Six quantum particles joined as a network of 8 bonds: bounds from springs

Six distinguishable particles of mass 1, except that numbers 2 and 6 have mass 2, move in the three-dimensional continuum at zero total momentum. They are bonded along 12, 15, 16, 23, 26, 34, 36, 45, and H = Σpᵢ²/2mᵢ + Σ_bonds v(r), with ħ = 1. Bound the ground-state energy E for v = √r and v = r⁴.

Bounds are rounded outwards (lower ones down, upper ones up), and the constants in their formulas in the safe direction. Percentages come from the printed numbers.

If the kinetic energy is at least Σap², with each p conjugate to its bond, then E is at least the sum of the lowest levels e(a) of ap² + v. The naive split divides each particle's 1/2m equally among its bonds. Any springs kr²/2 on the bonds give a split that wastes nothing: if their ground state has ⟨r²⟩ = (3/2)D on a bond, then a = kD²/2 and p = Σₗ⟨rₗ·r⟩pₗ/⟨r²⟩ (optimized Hall–Post). In the tables D, a and e are rounded down in turn, and sums count each bond of a row. For k = 1 the normal modes' z = ω² solve (z − 1)(z − 2)²(z − 4)² = 0, and are 1, 2, 2, 4, 4, so Σω = ΣD ≈ 7.828.
bonds | naive a | D | a
12, 16, 23, 36 | 1/6 + 1/12 = 1/4 | 0.89522 | 0.40070
15, 34 | 1/6 + 1/4 = 5/12 | 1.16666 | 0.68054
26 | 1/12 + 1/12 = 1/6 | 0.70710 | 0.24999
45 | 1/4 + 1/4 = 1/2 | 1.20710 | 0.72854

For v = √r, scaling gives e(a) ≥ 1.83339 a^(1/5). The best springs obey k ∝ 1/D^(3/4), solved by iteration (0.05 s) and rounded.
bond | naive e | e at k = 1 | tuned k | D | a | e
12 (×4) | 1.389 | 1.52692 | 0.8 | 1.00437 | 0.40350 | 1.52905
15 (×2) | 1.538 | 1.69756 | 0.6 | 1.48057 | 0.65762 | 1.68597
26 | 1.281 | 1.38943 | 1 | 0.74535 | 0.27777 | 1.41903
45 | 1.596 | 1.72085 | 0.57 | 1.57585 | 0.70774 | 1.71091
Summing over bonds gives E ≥ 11.509 (naive), 12.61308 (k = 1) and 12.61808 (tuned k). Parabolas α + 0.288 kr²/2 that touch v lie above it, so envelope theory gives Σα + (3/2)Σω ≤ 8.011 + 9.952 × √0.288, and E ≤ 13.352. A Gaussian with variances sD has ⟨H⟩ ≤ 2.4879/s + 10.187 s^(1/4), so E ≤ 12.675 at s = 0.981. Write it as exp(−ρ²/4s). Any function of this hyperradius ρ sees at most −0.66344∇² + 5.2422 √ρ in 15 dimensions, the operator that reproduces those terms, so E ≤ 12.661. A sum of 50 Gaussians reaches 12.639 (14 s).
Thus 12.61808 ≤ E ≤ 12.639. Relative to the best upper bound, the three splits fall short by 8.9%, 0.21% and 0.17%, and the envelope misses by 5.6%. Tuning the springs closes 19% of the gap left at k = 1.

For v = r⁴, scaling gives e(a) ≥ 3.79967 a^(2/3). The best springs obey k ∝ D, solved by iteration (0.04 s) and rounded.
bond | naive e | e at k = 1 | tuned k | D | a | e
12 (×4) | 1.507 | 2.0651 | 0.81 | 0.99275 | 0.39914 | 2.0598
15 (×2) | 2.119 | 2.9397 | 0.98 | 1.19285 | 0.69721 | 2.9875
26 | 1.150 | 1.5078 | 0.67 | 0.82199 | 0.22634 | 1.4111
45 | 2.393 | 3.0764 | 1 | 1.21645 | 0.73987 | 3.1082
Summing over bonds gives E ≥ 13.809 (naive), 18.7240 (k = 1) and 18.7335 (tuned k). Parabolas α + 3.77 kr²/2 that touch v lie below it, so envelope theory gives Σα + (3/2)Σω ≥ −5.325 + 10.982 × √3.77, and E ≥ 15.998. A Gaussian with variances sD has ⟨H⟩ ≤ 2.7457/s + 134.16 s², so E ≤ 18.971 at s = 0.217. Functions of its hyperradius see at most −0.73219∇² + 0.52612 ρ⁴ in 15 dimensions, so E ≤ 18.898. A sum of 50 Gaussians reaches 18.802 (3.1 s).
Thus 18.7335 ≤ E ≤ 18.802. Relative to the best upper bound, the three splits fall short by 27%, 0.41% and 0.36%, and the envelope misses by 15%. Tuning the springs closes 12% of the gap left at k = 1.